How low can the lattice energy of rigid-ion BaSrF₄ be, over all crystal structures?

Ions are modelled as classical hard spheres with central point charges: Ba²⁺ of radius 1.4 Å, Sr²⁺ of radius 1.2 Å and F⁻ of radius 1.35 Å. Two ions that don't overlap have the energy Z_i Z_j/r, with r in Å, so the unit is e²/(4πε₀ Å), about 14.4 eV. The radii only define a model, which needn't reproduce a real compound. Bound E₀, the infimum of the Ewald energy per formula unit over all periodic arrangements with the composition BaSrF₄, at any density and with any cell.

Bounds are rounded outwards (lower ones down, upper ones up), and the separate crystals' energies up. Gaps come from the printed bounds, as does the final percentage saved, which is rounded up.

Onsager spreads each charge over its ion's surface. By Newton's theorem no pair energy changes, and the total with the self-energies Z²/(2R) is a nonnegative field energy. So E₀ ≥ −(4/1.4 + 4/1.2 + 4/1.35)/2 ≈ −(2.8571 + 3.3333 + 2.963)/2 ≥ −4.577. Shells of like sign may overlap, since that only lowers their repulsion. So the cations' shells can grow by δ if the anions' shrink by δ. The best δ solves 4/(1.4 + δ)² + 4/(1.2 + δ)² = 4/(1.35 − δ)², and δ = 0.26 gives E₀ ≥ −(4/1.66 + 4/1.46 + 4/1.09)/2 ≈ −(2.4096 + 2.7397 + 3.6697)/2 ≥ −4.410.

The contact distances are Ba–Ba 2.8, Ba–Sr 2.6, Ba–F 2.75, Sr–Sr 2.4, Sr–F 2.55, F–F 2.7, and the radius ratios are 1.04 and 0.89. Each structure type (or its antitype) below has its free parameters tuned within a range and is shrunk until ions touch. Only the nearest shells are listed.
type | F around Ba | F around Sr | touching, to 0.5% | volume (Å³) | E, at most
zircon (c/a = 1.04) | 4 at 2.75, 4 at 3.15 | 4 at 2.55, 8 at 4.73 | Ba–F, Sr–F | 178 | −3.449
TlAlF₄ (c/a = 1.53) | 8 at 3.85, 8 at 4.66 | 6 at 2.55, 2 at 5.25 | Sr–F, F–F | 203 | −3.170
The first is I4₁/amd (origin choice 1) with a = 8.817 and c/a = 1.039, Ba at (0, 0, 0), Sr at (0, 0, 1/2), F at (0, 0.191, 0.291). Separate crystals, BaF₂ (fluorite type, −1.8322) + SrF₂ (fluorite type, −1.9759), give −3.808, which is lower.
The zircon type lies 0.961 above the better smearing bound. No shells overlap in it, so all of that is field energy.

More generally, replace each pair energy by a smooth h_ij(r) that is no larger beyond contact. If the matrix of Fourier transforms ĥ_ij(k) is positive semidefinite, the sum of h over all pairs and self-pairs is a sum of squares over k, so E₀ ≥ −[h_BaBa(0) + h_SrSr(0) + 4h_FF(0)]/2. A semidefinite program takes h_ij as a Gaussian-smoothed pair energy plus a polynomial in r² times a Gaussian, and interval arithmetic verifies it. Its dual is the relaxed optimum, a set of neighbour shells (uncertified, and counted only above 0.02 neighbours) that no crystal need have. Gaps are relative to the best lattice energy found.
method | F touching Ba | F touching Sr | h_BaBa(0), h_SrSr(0), h_FF(0) | lower bound | gap | seconds (per Gaussian width)
ionic radii | – | – | 2.857, 3.333, 0.741 | −4.577 | 20% | –
shifted radii | – | – | 2.4096, 2.7397, 0.9174 | −4.410 | 16% | –
degree 3 | 11.4 | 12.5 | 2.358, 2.617, 0.782 | −4.052 | 6.4% | 1.1
degree 7 | 10.3 | 11.6 | 2.2025, 2.5007, 0.8023 | −3.957 | 3.9% | 1.6
degree 15 | 10.2 | 11.2 | 2.199, 2.496, 0.800 | −3.948 | 3.7% | 3.4
degree 23 | 10.2 | 11.2 | 2.1996, 2.4960, 0.7996 | −3.947 | 3.7% | 6.8
So −3.947 ≤ E₀ ≤ −3.808.

nearest shells | relaxed optimum | zircon type
Ba around Ba | 3.87 at 4.18, 3.21 at 5.77 | 4 at 4.97, 8 at 7.74
Sr around Ba | 7.28 at 3.94, 2.84 at 5.51 | 2 at 4.58, 4 at 4.97
F around Ba | 10.2 at 2.75, 26.3 at 5.09 | 4 at 2.75, 4 at 3.15
Sr around Sr | 5.67 at 3.70, 4.21 at 5.25 | 4 at 4.97, 8 at 7.74
F around Sr | 11.2 at 2.55, 29.8 at 4.86 | 4 at 2.55, 8 at 4.73
F around F | 9.06 at 2.91, 18.2 at 4.54 | 1 at 3.21, 1 at 3.37
Without the hard cores between like charges, the gap grows by less than a hundredth of itself.

So forming BaSrF₄ from the separate crystals above can save at most 3.7% of their lattice energy.